Borromean windows of AAAAB and its parts, in Gaussian wells

Particles move in the three-dimensional continuum at zero total momentum, with H = Σkᵢpᵢ² + gΣxᵢⱼ v(rᵢⱼ), p = −i∇ and v(r) = −exp(−r²). Here k = ħ²/2m is 1/4 for A and 1 for B, and x is 0 for AA and 1 for AB. Like particles are bosons. For AAB, AAAB and AAAAB, numbered as written, bound the critical g above which H has negative spectrum. Which can be bound while none of their parts is?

Bounds are rounded outwards (lower ones down, upper ones up), which can only narrow a proved window. The table's ratios come from the printed bounds, and are also rounded outwards.

Counting nodes at zero energy shows that p² + gv first binds at g₀ ∈ [2.684, 2.6841]. So a pair binds at g₀(kᵢ + kⱼ)/x, which is in [3.355, 3.356] for AB.
If the kinetic energy T is at least Σaᵢⱼpᵢⱼ², with each pᵢⱼ conjugate to rᵢⱼ, then H ≥ 0 for g ≤ g₀ min(a/x). The naive shares (kᵢ + kⱼ)/(number of bodies − 1) drop each pair's overall motion, and Hall and Post's (kᵢ + kⱼ)(mᵢ + mⱼ)/Σm do not. Better still, take a simplex with squared edges Dᵢⱼ, put (Dⱼₗ − Dᵢₗ)/2Dᵢⱼ of each spectator's pₗ into pᵢⱼ, match T whenever pᵢ = −pⱼ and the rest vanish, and tune D until a is nearly proportional to x. Shares and their equations are exact rationals, used unrounded, and decimals of a/x are rounded down. In the other direction, a trial state has negative energy above g = ⟨T⟩/⟨−Σxv⟩.

AAB. For AB, the naive a/x = 5/8 gives 1.677, and Hall and Post's 25/36 gives 1.863. Edges D₁₂ = 300 and D₁₃ = 301 give p₁₂ = (p₁ − p₂)/2 and p₁₃ = (p₁ − p₃)/2 + (1/602)p₂. Matching needs
a₁₂ + 0.4967 a₁₃ ≈ 0.5
(1/4) a₁₂ + 1.2517 a₁₃ ≈ 1.25
so T ≈ 0.004415 p₁₂² + 0.9978 (p₁₃² + p₂₃²). Now a/x ≥ 0.9977, and nothing binds up to 2.677. A Gaussian with ⟨r²⟩ ≈ (3.00, 3.00) has ⟨T⟩ ≤ 1.500 and ⟨Σxv⟩ ≤ −0.3848, so its energy is negative from g = 3.899.

AAAB. For AB, the naive a/x = 5/12 gives 1.118, and Hall and Post's 0.4807 gives 1.290. Edges D₁₂ = 31 and D₁₄ = 29 give p₁₂ = (p₁ − p₂)/2 and p₁₄ = (p₁ − p₄)/2 − (1/29)(p₂ + p₃). Matching needs
(3/2) a₁₂ + 0.5713 a₁₄ ≈ 0.5
(1/2) a₁₂ + 1.4334 a₁₄ ≈ 1.25
so T ≈ 0.001355 (p₁₂² + p₁₃² + p₂₃²) + 0.8716 (p₁₄² + p₂₄² + p₃₄²). Now a/x ≥ 0.8715, and nothing binds up to 2.339. A Gaussian with ⟨r²⟩ ≈ (3.21, 3.00) has ⟨T⟩ ≤ 1.964 and ⟨Σxv⟩ ≤ −0.5773, so its energy is negative from g = 3.403.

AAAAB. For AB, the naive a/x = 5/16 gives 0.838, and Hall and Post's 0.3676 gives 0.986. Edges D₁₂ = 37 and D₁₅ = 33 give p₁₂ = (p₁ − p₂)/2 and p₁₅ = (p₁ − p₅)/2 − (2/33)(p₂ + p₃ + p₄). Matching needs
2 a₁₂ + (1369/2178) a₁₅ = 1/2
(3/4) a₁₂ + (2293/1452) a₁₅ = 5/4
so T = (2/1377) (p₁₂² + p₁₃² + p₁₄² + p₂₃² + p₂₄² + p₃₄²) + (121/153) (p₁₅² + p₂₅² + p₃₅² + p₄₅²). Now a/x ≥ 0.7908, and nothing binds up to 2.122. A Gaussian with ⟨r²⟩ ≈ (3.37, 3.00) has ⟨T⟩ ≤ 2.379 and ⟨Σxv⟩ ≤ −0.7698, so its energy is negative from g = 3.091.

Sums of correlated Gaussians (their number and time in brackets) give upper bounds. The last column is the critical g relative to the g at which one of the cluster's pairs first binds, so it is at most 1.
cluster | critical g ≥ | ≤, small basis | ≤, large basis | ratio
AAB | 2.677 | 3.093 (8, 0.2 s) | 3.084 (32, 1.1 s) | [0.797, 0.920]
AAAB | 2.339 | 2.837 (6, 0.3 s) | 2.827 (28, 4.0 s) | [0.696, 0.843]
AAAAB | 2.122 | 2.638 (6, 1.3 s) | 2.631 (28, 34 s) | [0.632, 0.785]
AAB is bound with no bound part for 3.084 < g ≤ 3.355. AAAB has negative spectrum before any pair does, but AAB is only excluded up to 2.677, so which of them binds first is undecided. AAAAB has negative spectrum before any pair does, but AAAB is only excluded up to 2.339, so which of them binds first is undecided.